Choosing N-representability conditions beyond P, Q and G: 8 electrons in 7 orbitals of the molecule NC1=CCO1 with its H6–N–C2–O dihedral at 30°

The molecule C₃H₅NO (SMILES NC1=CCO1, with its heavy atoms numbered from the left), turned about its N–C2 bond so that the dihedral H6–N–C2–O is 30° (from 156°). Bond lengths in Å: C2–C3 1.34; C2–O 1.38. We keep 8 electrons in 7 localized RHF/6-31G* orbitals, and freeze the other 30. Filled in the mean field: 1 = σ(C2–O), 2 = σ(C2–C3), 3 = p(O), 4 = π(C2–C3). Empty: 5 = π*(C2–C3), 6 = σ*(C2–O), 7 = σ*(C2–C3).

H = Σ h_pq E_pq + ½ Σ (pq|rs)(E_pq E_rs − δ_qr E_ps), where E_pq = a_p†a_q + b_p†b_q, and a and b annihilate up and down electrons. Our bounds are for this finite model, defined by these rounded integrals, with h_pq = h_qp, (pq|rs) = (qp|rs) = (rs|pq) and all others zero. Repulsion integrals under 12 were replaced by their mean field. All energies are in millihartree.
h11 = −4549, h22 = −4041, h33 = −3653, h44 = −3102, h55 = −2896, h66 = −3346, h77 = −2743, h12 = −162, h16 = 95, h17 = −77, h23 = −1, h26 = −152, h27 = −188, h34 = −140, h35 = 65, h45 = −287, h56 = −2, h57 = −9, h67 = −92
(11|11) = 839, (11|22) = 410, (11|33) = 639, (11|44) = 352, (11|55) = 420, (11|66) = 711, (11|77) = 412, (22|22) = 766, (22|33) = 305, (22|44) = 524, (22|55) = 503, (22|66) = 463, (22|77) = 685, (33|33) = 739, (33|44) = 284, (33|55) = 330, (33|66) = 555, (33|77) = 304, (44|44) = 471, (44|55) = 446, (44|66) = 376, (44|77) = 508, (55|55) = 483, (55|66) = 453, (55|77) = 508, (66|66) = 681, (66|77) = 463, (77|77) = 672
(13|13) = 58, (15|15) = 14, (16|16) = 179, (24|24) = 68, (25|25) = 25, (26|26) = 24, (27|27) = 146, (35|35) = 32, (36|36) = 25, (45|45) = 120, (46|46) = 12, (47|47) = 29, (56|56) = 27, (57|57) = 38, (67|67) = 26
(11|12) = 19, (11|16) = −83, (11|26) = 44, (11|27) = 74, (11|34) = 25, (11|35) = −43, (11|45) = 91, (11|67) = 24, (22|16) = 88, (22|17) = 23, (22|27) = 15, (22|35) = 38, (22|45) = 17, (22|67) = 16, (33|16) = −156, (33|26) = 32, (33|27) = 31, (33|35) = −98, (33|45) = 46, (33|67) = 21, (44|16) = 56, (44|17) = 16, (44|27) = −18, (44|35) = 33, (44|45) = −22, (44|67) = 14, (55|16) = 69, (55|27) = 34, (55|35) = 29, (55|45) = 39, (66|12) = 15, (66|16) = −16, (66|26) = 30, (66|27) = 97, (66|34) = 23, (66|35) = −24, (66|45) = 105, (66|67) = 13, (77|16) = 89, (77|17) = 18, (77|35) = 39, (77|67) = 12
(12|26) = 13, (12|67) = 12, (13|24) = 12, (13|36) = −27, (13|56) = 22, (14|56) = 13, (15|24) = 12, (15|56) = 16, (16|27) = 36, (16|34) = 12, (16|35) = 56, (16|45) = 34, (17|67) = 15, (24|56) = 15, (24|57) = 45, (25|47) = 24, (26|67) = 21, (27|34) = 18, (27|45) = 101, (34|45) = 23, (46|56) = 17, (56|57) = 12

How cheaply can we bound the energy E of the lowest singlet to within 0.15? The variational 2-RDM (two-electron reduced density matrix) lower bound, or bootstrap, is a semidefinite program. Its unknowns are the one- and two-body moments (expectation values), and it minimizes ⟨H⟩ under conditions that the true state meets. The moments that it finds, the minimizer, need not be those of any state. They can be taken real, and averaged over spin rotations. We start with the sum rules ⟨N⟩ = 8, ⟨E_pq N⟩ = 8⟨E_pq⟩ and ⟨S²⟩ = 0, and with ⟨O†O⟩ ≥ 0 for every O that removes two electrons (the P condition), adds two (Q) or moves one (G). At each step we try further conditions, going on to larger ones, up to a limit, if none gains much. We shortlist them by their results, and from that list keep the cheapest that meets the target, or else the cheapest that gains at least three quarters as much as the best.

For orbital 1, say, α1 = a1†a1, β1 = b1†b1, α1′ = 1 − α1, n1 = E11, m1 = 2 − n1, S1 is its spin, and z1, s1 and d1 project on zero, single and double occupation. A configuration lists the number of electrons in each orbital. The upper bound comes from a trial state, here the lowest singlet eigenvector, at −18137.270. Its main configurations, with their weights rounded down, are 2222000 95.6%, 2220200 1.8%, 2121101 0.74%, 0222020 0.56%, 1212110 0.32%, 2022002 0.26%. Numbers are computed in floating point unless they are called proved. Proved bounds are rounded outwards. Unproved energies and gains can be off by 1 in their last digit, as we round them so that they add up. Working uses the printed numbers, an expectation value given without working uses the unrounded moments, and a 0 may be a small number rounded.

Step 1. P, Q and G give −18140.724, which leaves a gap of 3.454. We show a few of the moments, rounded, in units of 10⁻⁴. We mostly pick ones that differ a lot from the trial state's, or that a test below depends on.
moment | meaning | trial state | minimizer
d7 | σ*(C2–C3) doubly occupied | 31 | 38
z2 | σ(C2–C3) empty | 31 | 44
m2n6 | holes in σ(C2–C3) times electrons in σ*(C2–O) | 13 | 163
n6n7 | electrons in σ*(C2–O) times electrons in σ*(C2–C3) | 8 | 155
S4·S7 | spin correlation of π(C2–C3) and σ*(C2–C3) | 18 | 28
S5·S7 | spin correlation of π*(C2–C3) and σ*(C2–C3) | −31 | −51
E54² | a pair from π(C2–C3) to π*(C2–C3) | −2714 | −2837
Against the trial state, the minimizer changes the terms of H that move no electrons by +5.93. Among the others, it saves most on moving a pair from π(C2–C3) to π*(C2–C3) (−1.48), then a pair from σ(C2–C3) to σ*(C2–C3) (−1.40), then two electrons from σ(C2–C3) and π(C2–C3) to π*(C2–C3) and σ*(C2–C3) (−1.19).
With K = n5 + n6 + n7 electrons excited, ⟨K(K − 1)⟩/⟨K⟩ would be 1 for double excitations alone. It is 1.04 in the trial state and 1.53 in the minimizer, whose excitations come in larger bunches.

To find the numbered tests, we scan thousands of simple inequalities at the minimizer, and pick a few that it breaks, favouring short ones with a large estimated gain.

(1) The spin of σ*(C2–C3) can't pair fully with σ(C2–C3) and π*(C2–C3) at once. They have spin j ≤ 1, and its product with a spin ½ is at least −(j + 1)/2. So S7·(S2 + S5) ≥ −s7.
⟨s7 + S2·S7 + S5·S7⟩ = 76 + (−48) + (−51) = −23, which is impossible. The trial state gives 3.1.

(2) The spin of π(C2–C3) can couple to σ*(C2–C3) only while that holds one electron, and S4·S7 is −¾ in a singlet and ¼ in a triplet. So S4·S7 ≤ ¼ s7.
⟨¼ s7 − S4·S7⟩ = ¼(76) − 28 = −9, which is impossible. The trial state gives 2.6. Mixing in 9/11.6 ≈ 78% of the trial state would repair it, so alone it can close at most that much of the gap.

(3) An odd number of electrons in π*(C2–C3) leaves a net spin. With Y = n5 − 1 and T = 2 S2 + S5 + 2 S7, Y + 2Tz is odd, so its square is at least 1, and averaging over rotations gives 3Y² + 4T² ≥ 3.
⟨Y²⟩ = ⟨1 − n5 + 2 d5⟩ = 10000 − 615 + 2(236) = 9857
⟨T²⟩ = ⟨3 s2 + ¾ s5 + 3 s7 + 4 S2·S5 + 8 S2·S7 + 4 S5·S7⟩ = 3(69) + ¾(143) + 3(76) + 4(27) + 8(−48) + 4(−51) ≈ 62
⟨3Y² + 4T² − 3⟩ = 3(9857) + 4(62) − 30000 = −181, which is impossible. The trial state gives 225. So alone it can close at most 181/406 ≈ 45% of the gap.

Erdahl's T1 condition is ⟨O†O + OO†⟩ ≥ 0 for any sum O of products of three annihilators. The three-body terms cancel. T2 is like T1, but for products of a creator followed by two annihilators. Braces limit O to some orbitals. Three sets in braces give the orbitals for each of O's three factors. Doublet or quartet limits O to that spin. We can ask that a few orbitals have a positive reduced density matrix, with only the electron numbers and spins that the other orbitals can complete. Its higher moments are new unknowns, shared with any other condition on those orbitals.
A condition's cost is its number of Lagrange multipliers: one for an equation or inequality, and r(r + 1)/2 for each spin block with r rows, which makes 3724 for P, Q and G. Its least eigenvalue is that of its matrix at the current minimizer, in the moments' units, with a row for each distinct product of operators. Its gain is the rise in the bound when we add it and solve again. A density matrix has a row for each allowed state. Higher moments are chosen to make the least eigenvalue as large as possible, even where kept conditions share them.
To search for good orbitals for a type of condition, we estimate the gains of many choices, solve with up to three of the most promising, and list the best. Other candidates may just take the orbitals of a numbered test. In all we solve with 19 conditions, and list 10.
condition | cost | least eigenvalue | gain
(2) alone | 1 | – | 0.064
(3) alone | 1 | – | 0.069
(1) alone | 1 | – | 0.207
density matrix of {4,7} | 15 | −4.6 | 0.064
T1 on {2,4,7} | 37 | −17 | 0.196
density matrix of {2,5,7} | 105 | −1.3 | 0.465
T1 on {2,4}{2,5,7}{4,5,7} | 181 | −20 | 0.821
T2 on {2,3,4,5,7}†{7}{2,4} | 265 | −13 | 0.410
quartet T2 on {1,2,5,7}†{2,5,7}{4,5,7} | 300 | −15 | 0.646
quartet T2 on {2,4,5,7} | 300 | −16 | 0.649
We keep T1 on {2,4}{2,5,7}{4,5,7}, and the gap falls to 2.633.

Step 2.
moment | meaning | trial state | minimizer
z2 | σ(C2–C3) empty | 31 | 39
m2n6 | holes in σ(C2–C3) times electrons in σ*(C2–O) | 13 | 143
n6n7 | electrons in σ*(C2–O) times electrons in σ*(C2–C3) | 8 | 126
S2·S5 | spin correlation of σ(C2–C3) and π*(C2–C3) | 18 | 20
E54² | a pair from π(C2–C3) to π*(C2–C3) | −2714 | −2812
⟨K(K − 1)⟩/⟨K⟩ is 1.39, against 1.04 in the trial state.

(4) W = 3 S2·S7 − 5 S2·S5 vanishes unless σ(C2–C3) has an unpaired electron. If only orbital 7 has one too, W ≥ −9/4, and if only 5 has, W ≥ −5/4. If both have, W is −½ in the quartet and −3 or 4 in the doublets. So W ≥ −3 s2.
⟨3 s2 + 3 S2·S7 − 5 S2·S5⟩ = 3(76) + 3(−49) − 5(20) = −19, which is impossible. The trial state gives 13.4.

(5) An odd number of electrons in σ(C2–O), σ(C2–C3) and σ*(C2–O) leaves a net spin. With Y = m1 + m2 − n6 − 1 and T = S1 + S2 + S6, Y + 2Tz is odd, so 3Y² + 4T² ≥ 3.
⟨Y²⟩ = ⟨1 − m1 − m2 + 3 n6 + 2 z1 + 2 z2 + 2 d6 + 2 m1m2 − 2 m1n6 − 2 m2n6⟩ = 10000 − 182 − 154 + 3(193) + 2(66) + 2(39) + 2(75) + 2(103) − 2(317) − 2(143) = 9889
⟨T²⟩ = ⟨¾ s1 + ¾ s2 + ¾ s6 + 2 S1·S2 + 2 S1·S6 + 2 S2·S6⟩ = ¾(50) + ¾(76) + ¾(44) + 2(−2) + 2(−33) + 2(0) = 57.5
⟨3Y² + 4T² − 3⟩ = 3(9889) + 4(57.5) − 30000 = −103, which is impossible. The trial state gives 53.

T2′ extends T2 by letting each of its two squares add its own single annihilators, on any of the same orbitals, to O.
We solve with 30 conditions, and list 12. From a long list like this one we also drop some at random, but never the best of all.
condition | cost | least eigenvalue | gain
(5) for every choice of orbitals | 35 | – | 0.031
T1 on {1,2,6} | 37 | −8.8 | 0.086
T2 on {2,6,7}†{6}{1,7} | 99 | −6.9 | 0.056
density matrix of {1,2,6} | 105 | −0.91 | 0.141
density matrix of {2,5,7} | 105 | −0.33 | 0.119
T1 on {1,2,6,7} | 220 | −16 | 0.266
quartet T2 on {1,2,5,7} | 300 | −7.3 | 0.170
density matrices of {2,4,7}, {2,5,7} and {3,4,5} | 315 | −0.33 | 0.154
T2′ on {2,5,7} | 606 | −3.4 | 0.084
T1 on {1,2,5,6,7} | 875 | −17 | 0.400
density matrix of {1,2,6,7} | 902 | −0.77 | 0.503
quartet T2 on {1,2,5,6,7} | 1275 | −16 | 0.495
We keep T1 on {1,2,5,6,7}, and the gap falls to 2.233.

Step 3.
moment | meaning | trial state | minimizer
m1n7 | holes in σ(C2–O) times electrons in σ*(C2–C3) | 9 | 49
m2n6 | holes in σ(C2–C3) times electrons in σ*(C2–O) | 13 | 69
n6n7 | electrons in σ*(C2–O) times electrons in σ*(C2–C3) | 8 | 58
E54² | a pair from π(C2–C3) to π*(C2–C3) | −2714 | −2788
E72E54 | electrons from σ(C2–C3) to σ*(C2–C3) and from π(C2–C3) to π*(C2–C3) | −1570 | −1603
⟨K(K − 1)⟩/⟨K⟩ is 1.25, against 1.04 in the trial state.

A triangle inequality says that the probabilities of an occupation pattern on three spin orbitals and of its opposite have a nonnegative sum.
We solve with 9 conditions, and list 5.
condition | cost | least eigenvalue | gain
T1 on {3,4,5,7} | 220 | −5.4 | 0.037
all triangle inequalities | 728 | 0.05 | 0.000
density matrix of {1,2,6,7} | 902 | −0.11 | 0.177
quartet T2 on {2,3,4,5,7} | 1275 | −6.9 | 0.317
density matrices of {1,2,5,7} and {2,4,5,7} | 1804 | −0.17 | 0.581
We keep the density matrices of {1,2,5,7} and {2,4,5,7}, and the gap falls to 1.652.

Step 4.
moment | meaning | trial state | minimizer
m1n6 | holes in σ(C2–O) times electrons in σ*(C2–O) | 285 | 305
m2n6 | holes in σ(C2–C3) times electrons in σ*(C2–O) | 13 | 48
n6n7 | electrons in σ*(C2–O) times electrons in σ*(C2–C3) | 8 | 37
E31² | a pair from σ(C2–O) to p(O) | 23 | 39
E72E54 | electrons from σ(C2–C3) to σ*(C2–C3) and from π(C2–C3) to π*(C2–C3) | −1570 | −1612
Against the trial state, the minimizer changes the terms of H that move no electrons by +3.67. Among the others, it saves most on moving two electrons from σ(C2–C3) and π(C2–C3) to π*(C2–C3) and σ*(C2–C3) (−0.77), then a pair from π(C2–C3) to π*(C2–C3) (−0.68), then a pair from σ(C2–O) to σ*(C2–O) (−0.65).

(6) This tests the amplitude for moving a pair from σ(C2–O) to p(O) with the T1 operators u = a1b1a6, v = a3b3a6, w = b1a2a6 and x = a4b4a6, writing (u,v) for ⟨u†v + vu†⟩.
(u,u) = ⟨α1β1α6 + α1′β1′α6′⟩ = ⟨½ n6 + z1 − ½ m1n6⟩ = ½(187) + 64 − ½(305) = 5
(v,v) = ⟨α3β3α6 + α3′β3′α6′⟩ = ⟨½ n6 + z3 − ½ m3n6⟩ = ½(187) + 13 − ½(57) = 78
(w,w) = ⟨β1α2α6 + β1′α2′α6′⟩ = ⟨½ n6 + ¼ m1m2 − ¼ m1n6 − ¼ m2n6 − ⅓ S1·S2 − ⅓ S1·S6 + ⅓ S2·S6⟩ = ½(187) + ¼(32) − ¼(305) − ¼(48) − ⅓(−3) − ⅓(−34) + ⅓(1) ≈ 25.9
(x,x) = ⟨α4β4α6 + α4′β4′α6′⟩ = ⟨½ n6 + z4 − ½ m4n6⟩ = ½(187) + 204 − ½(37) = 279
(u,v) = ⟨a3†b3†b1a1⟩ = ⟨½ E31²⟩ = ½(39) = 19.5
(u,w) = ⟨a2†a1β1′ − a2†a1α6⟩ = ⟨½ E21m1 − ⅙ E21n6 + ⅙ E61E26⟩ = ½(11) − ⅙(28) + ⅙(−23) = −3
(u,x) = ⟨a4†b4†b1a1⟩ = ⟨½ E41²⟩ = ½(61) = 30.5
(v,w) = ⟨−a3†b3†b1a2⟩ = ⟨−½ E31E32⟩ = −½(−3) = 1.5
(v,x) = ⟨a4†b4†b3a3⟩ = ⟨½ E43²⟩ = ½(82) = 41
(w,x) = ⟨−a4†b4†b1a2⟩ = ⟨−½ E41E42⟩ = −½(−11) = 5.5
For O = 14u − 3v + 2w − x, (O,O) = 196(5) + 9(78) + 4(25.9) + 279 − 84(19.5) + 56(−3) − 28(30.5) − 12(1.5) + 6(41) − 4(5.5) ≈ −389, which is impossible. The trial state gives 442. So alone it can close at most 389/831 ≈ 47% of the gap.

We solve with 20 conditions, and list 12.
condition | cost | least eigenvalue | gain
(6) alone | 1 | – | 0.012
T1 on {6}{1,3,4}{1,2,3,4} | 141 | −1.9 | 0.014
density matrices of {1,2,6}, {1,4,6}, {1,5,6} and {3,4,5} | 420 | −0.44 | 0.221
all triangle inequalities | 728 | 0.07 | 0.000
T1 on {1,3,4,5,6} | 875 | −6.7 | 0.127
quartet T2 on {2,3,4,5,7} | 1275 | −3.4 | 0.096
T1 on {2,3,4,6}{1,2,3,4,5}{1,2,3,4,5} | 2226 | −7.1 | 0.142
T1 on {1,2,3,4,5,6} | 2695 | −7.8 | 0.222
T2 on {3,4,5,6}†{1,6}{2,3,4,6,7} | 3592 | −14 | 0.278
T1 on {5,6,7}{1,2,3,4,6,7}{1,2,4,5,6,7} | 4501 | −6.5 | 0.282
all of T1 | 6958 | −9.3 | 0.672
T2′ on {1,2,3,4,5,6}†{1,4,5,6}{3,4,5,6} | 13155 | −16 | 0.465
We keep all of T1, and the gap falls to 0.980.

Step 5.
moment | meaning | trial state | minimizer
m1n7 | holes in σ(C2–O) times electrons in σ*(C2–C3) | 9 | 27
m2n6 | holes in σ(C2–C3) times electrons in σ*(C2–O) | 13 | 38
n6n7 | electrons in σ*(C2–O) times electrons in σ*(C2–C3) | 8 | 28
E54² | a pair from π(C2–C3) to π*(C2–C3) | −2714 | −2760
E72E54 | electrons from σ(C2–C3) to σ*(C2–C3) and from π(C2–C3) to π*(C2–C3) | −1570 | −1605

condition | cost | least eigenvalue | gain
density matrices of all pairs | 315 | 0.08 | 0.000
T2 on {2,3,4,5,6}†{2,4,6}{1,3,4,5,6} | 10345 | −1.6 | 0.036
quartet T2 | 10878 | −2.2 | 0.193
T2′ on {1,2,3,4,5,6}†{1,4,5,6}{3,4,5,6} | 13155 | −3.7 | 0.138
T2′ on {1,2,4,5,6,7} | 30201 | −4.8 | 0.263
T2 on {1,3,4,5,6}†{1,2,3,4,5,6}{1,2,3,4,5,7} | 33295 | −4.6 | 0.201
all of T2 | 69874 | −6.2 | 0.861
We keep all of T2, and the gap falls to 0.119.

These five additions cost 79692, and meet the target. Leaving out each addition in turn would lose 0.000, 0.000, 0.000, 0.000 and 0.861. So all of T1, the costliest that the target can spare, could now be dropped, which would save 6958 and leave a gap of 0.119. For comparison, P, Q and G would leave 1.099 with all of T1 at a cost of 6958, or 0.119 with all of T2′ at a cost of 74781.

For the conditions that we kept, the Lagrange multipliers write H as a constant plus terms with nonnegative expectation values (a sum-of-squares certificate, too long to print). Rounding them and the trial state, checking in exact arithmetic and rounding the result outwards proves −18137.390 ≤ E ≤ −18137.270.
Evaluating the certificate in the trial state shows where the remaining gap is, rounded so as to add up: 0.002 in Q, 0.030 in G, 0.001 in the density matrices of {1,2,5,7} and {2,4,5,7}, 0.002 in all of T1 and 0.084 in all of T2. The other conditions have under 0.001 each.